The Jordan–Wigner solution of the XY model in a field on a square

Each site has a spin ½ with Pauli matrices X, Y, Z, and a string is a product of these. Enclose the lowest eigenvalue E₀ of
  (a) H = −3X₁X₂ − 3X₂X₃ − 3X₃X₄ − 3X₁X₄ + Y₁Y₂ + Y₂Y₃ + Y₃Y₄ + Y₁Y₄ − Z₁ − Z₂ − Z₃ − Z₄
  (b) H = −X₁X₂ − X₂X₃ − X₃X₄ − X₁X₄ − Y₁Y₂ − Y₂Y₃ − Y₃Y₄ − Y₁Y₄ − Z₁ − Z₂ − Z₃ − Z₄

Bounds, including intermediate ones, are rounded outwards (lower ones down, upper ones up). Percentages come from the rounded numbers as printed.

(a) Let aⱼ = Z₁⋯Zⱼ₋₁Xⱼ and bⱼ = Z₁⋯Zⱼ₋₁Yⱼ, which all anticommute and square to 1. The parity Π = Z₁Z₂Z₃Z₄ commutes with H. Then X₁X₂ = ia₂b₁, X₂X₃ = ia₃b₂, X₃X₄ = ia₄b₃, X₁X₄ = −ia₁b₄Π, Y₁Y₂ = ia₁b₂, Y₂Y₃ = ia₂b₃, Y₃Y₄ = ia₃b₄, Y₁Y₄ = −ia₄b₁Π, Z₁ = −ia₁b₁, Z₂ = −ia₂b₂, Z₃ = −ia₃b₃, Z₄ = −ia₄b₄. So H = Σ Mⱼₖ iaⱼbₖ in each sector. Rotating the a's and the b's separately makes M diagonal, so the levels are Σ ±ε over its singular values ε. The level −Σε has Π = sign det M, and each change of a sign flips Π.

For Π = 1, M = [[1, 1, 0, 3], [−3, 1, 1, 0], [0, −3, 1, 1], [−1, 0, −3, 1]] and MMᵀ = [[11, −2, 0, 2], [−2, 11, −2, 0], [0, −2, 11, −2], [2, 0, −2, 11]], with characteristic polynomial x⁴ − 44x³ + 710x² − 4972x + 12769 = (x² − 22x + 113)². Its roots x = ε² give
  ε² = 11 − 2√2, so 2.858 < ε < 2.859, twice
  ε² = 11 + 2√2, so 3.718 < ε < 3.719, twice
As det M = 113, no mode need be excited. The lowest level is at least −2.859 − 2.859 − 3.719 − 3.719 = −13.156 and at most −13.152.

For Π = −1, M = [[1, 1, 0, −3], [−3, 1, 1, 0], [0, −3, 1, 1], [1, 0, −3, 1]] and MMᵀ = [[11, −2, −6, −2], [−2, 11, −2, −6], [−6, −2, 11, −2], [−2, −6, −2, 11]], with characteristic polynomial x⁴ − 44x³ + 638x² − 3196x + 2601 = (x − 17)²(x − 9)(x − 1). Its roots x = ε² give
  ε² = 17, so ε = √17, twice
  ε² = 9, so ε = 3
  ε² = 1, so ε = 1
As det M = −51, no mode need be excited. The lowest level is −1 − 3 − √17 − √17 = −4 − 2√17 ≈ −12.2462.

So −13.156 ≤ E₀ ≤ −13.152, and the ground state has Π = 1. The term-by-term bound, −20, is 52% deeper than this lower bound.

(b) For Π = 1, M = [[1, −1, 0, 1], [−1, 1, −1, 0], [0, −1, 1, −1], [1, 0, −1, 1]] and MMᵀ = [[3, −2, 0, 2], [−2, 3, −2, 0], [0, −2, 3, −2], [2, 0, −2, 3]], with characteristic polynomial x⁴ − 12x³ + 38x² − 12x + 1 = (x² − 6x + 1)². Its roots x = ε² give
  ε² = 3 − 2√2, so 0.414 < ε < 0.415, twice
  ε² = 3 + 2√2, so 2.414 < ε < 2.415, twice
As det M = 1, no mode need be excited. The lowest level is at least −0.415 − 0.415 − 2.415 − 2.415 = −5.66 and at most −5.656.

For Π = −1, M = [[1, −1, 0, −1], [−1, 1, −1, 0], [0, −1, 1, −1], [−1, 0, −1, 1]] and MMᵀ = [[3, −2, 2, −2], [−2, 3, −2, 2], [2, −2, 3, −2], [−2, 2, −2, 3]], with characteristic polynomial x⁴ − 12x³ + 30x² − 28x + 9 = (x − 9)(x − 1)³. Its roots x = ε² give
  ε² = 9, so ε = 3
  ε² = 1, so ε = 1, three times
As det M = −3, no mode need be excited. The lowest level is −1 − 1 − 1 − 3 = −6.

So E₀ = −6, and the ground state has Π = −1. The term-by-term bound, −12, is 100% too low.